Two bosons and an impurity in a one-dimensional trap

Two identical bosons A of mass 4 and an atom B of mass 1 move on a continuous line, each in a harmonic trap with ħ = ω = 1. Pairs repel by gδ(x − x′), with g(AA) = 10 and g(AB) = 1. E is the second level of even parity of the internal motion, without the centre of mass's ½.

Bounds are rounded outwards (lower ones down, upper ones up). Gaps come from the printed numbers.

In mass-scaled coordinates this is a plane oscillator, where a pair of reduced mass μ makes a δ line of strength γ = g√μ: 10√2 = 14.142 for AA and 1√(4/5) = 0.89443 for AB. Each ordering fills a wedge of angle φ, with cos²φ = 2 × (4/5)/4² = 1/10 (71.57°) for AAB and cos²φ = (4/5) × (4/5)/1² = 16/25 (36.87°) for ABA. Free levels are 1, 3, 3, 5, 5, 5, 7, 7, …, and hard cores on all three pairs give 3 + 180°/71.57° in AAB, so 3 ≤ E ≤ 5.516.

In the free states with (2, 0) and (0, 2) quanta along and across AA, √π V = 14.142 × [[1, 0], [0, 1/2]] + 2 × 0.89443 × [[83/200, 27/200], [27/200, 163/200]] ≈ [[14.884, 0.241], [0.241, 8.529]], with eigenvalues 8.520 and 14.893, so first order estimates 3 + 8.520/√π = 7.807, beyond even the hard-core value.

Weinstein weakens each line by letting it act on only n Hermite modes. With G their free resolvent, each negative eigenvalue of 1/γ + G(ε) is a level lifted above ε. Take ε = 3.33 and the mode exp(−x²/2), which leaves 2.83 for the motion across. On one line G = Γ(−1.165)/2Γ(−0.665) = −0.731558. Between lines √π G = Σⱼ C(2j, j) 4⁻ʲ cos²ʲφ/(2j + 1 − ε):
AA and AB: −1/2.33 − (1/20)/0.33 + (3/800)/1.67 + (1/3200)/3.67 + 2.73×10⁻⁵/5.67 + …, so the whole series gives G = −0.326307
AB and the other AB: −1/2.33 − (8/25)/0.33 + (96/625)/1.67 + (256/3125)/3.67 + 0.0459/5.67 + …, so G = −0.716396.
On AA and the normalized sum of the AB modes (whose coupling to AA gains √2), 1/γ + G = [[0.070711 − 0.731558, −0.461468], [−0.461468, 1.118034 − 0.731558 − 0.716396]], with eigenvalues −0.986 and −0.0051. Of three free levels under 3.33, one can stay, so E ≥ 3.33. At 3.38, [[−0.538, −0.438], [−0.438, −0.128]] lifts one of three, too few.

Rayleigh–Ritz with polynomials in each wedge's polar coordinates gives upper bounds. Gaps are relative to the shift from 3, about 1.15.
n | trial functions | lower | upper | gap | time
1 | hard cores | 3.33 | 5.52 | 190% | 70 ms
2 | 15 | 4.14 | 4.31 | 15% | 80 ms
4 | 45 | 4.15229 | 4.15308 | 0.069% | 0.098 s
8 | 91 | 4.15281 | 4.15299 | 0.016% | 0.14 s
16 | 191 | 4.152932 | 4.152984 | 0.0045% | 0.24 s
32 | 305 | 4.152967 | 4.152984 | 0.0015% | 0.61 s
So 4.152967 ≤ E ≤ 4.152984. Eight modes give 3.403 without AA (whose trial ⟨V⟩ is 0.062) and 3.883 without AB (whose trial ⟨V⟩ is 0.265).

The same methods enclose the other low levels of this symmetry.
level | free | bounds (lower at n = 8) | all cores hard
lowest | 1 | [2.5959, 2.5973] | 1 + 180°/71.57° ≈ 3.515 in AAB
third | 3 | [4.5135, 4.5173] | 1 + 180°/36.87° ≈ 5.882 in ABA
fourth | 5 | [5.891602, 5.891607] | 1 + 360°/71.57° ≈ 6.030 in AAB
fifth | 5 | [6.11057, 6.11103] | 5 + 180°/71.57° ≈ 7.515 in AAB
sixth | 5 | [6.4476, 6.4550] | 3 + 180°/36.87° ≈ 7.882 in ABA

Scaling all couplings:
g(AA), g(AB) | lower at n = 16 | upper
1, 0.1 | 3.414737 | 3.414766
5, 0.5 | 3.9569825 | 3.9569905
20, 2 | 4.445143 | 4.445239
100, 10 | 5.35625 | 5.35644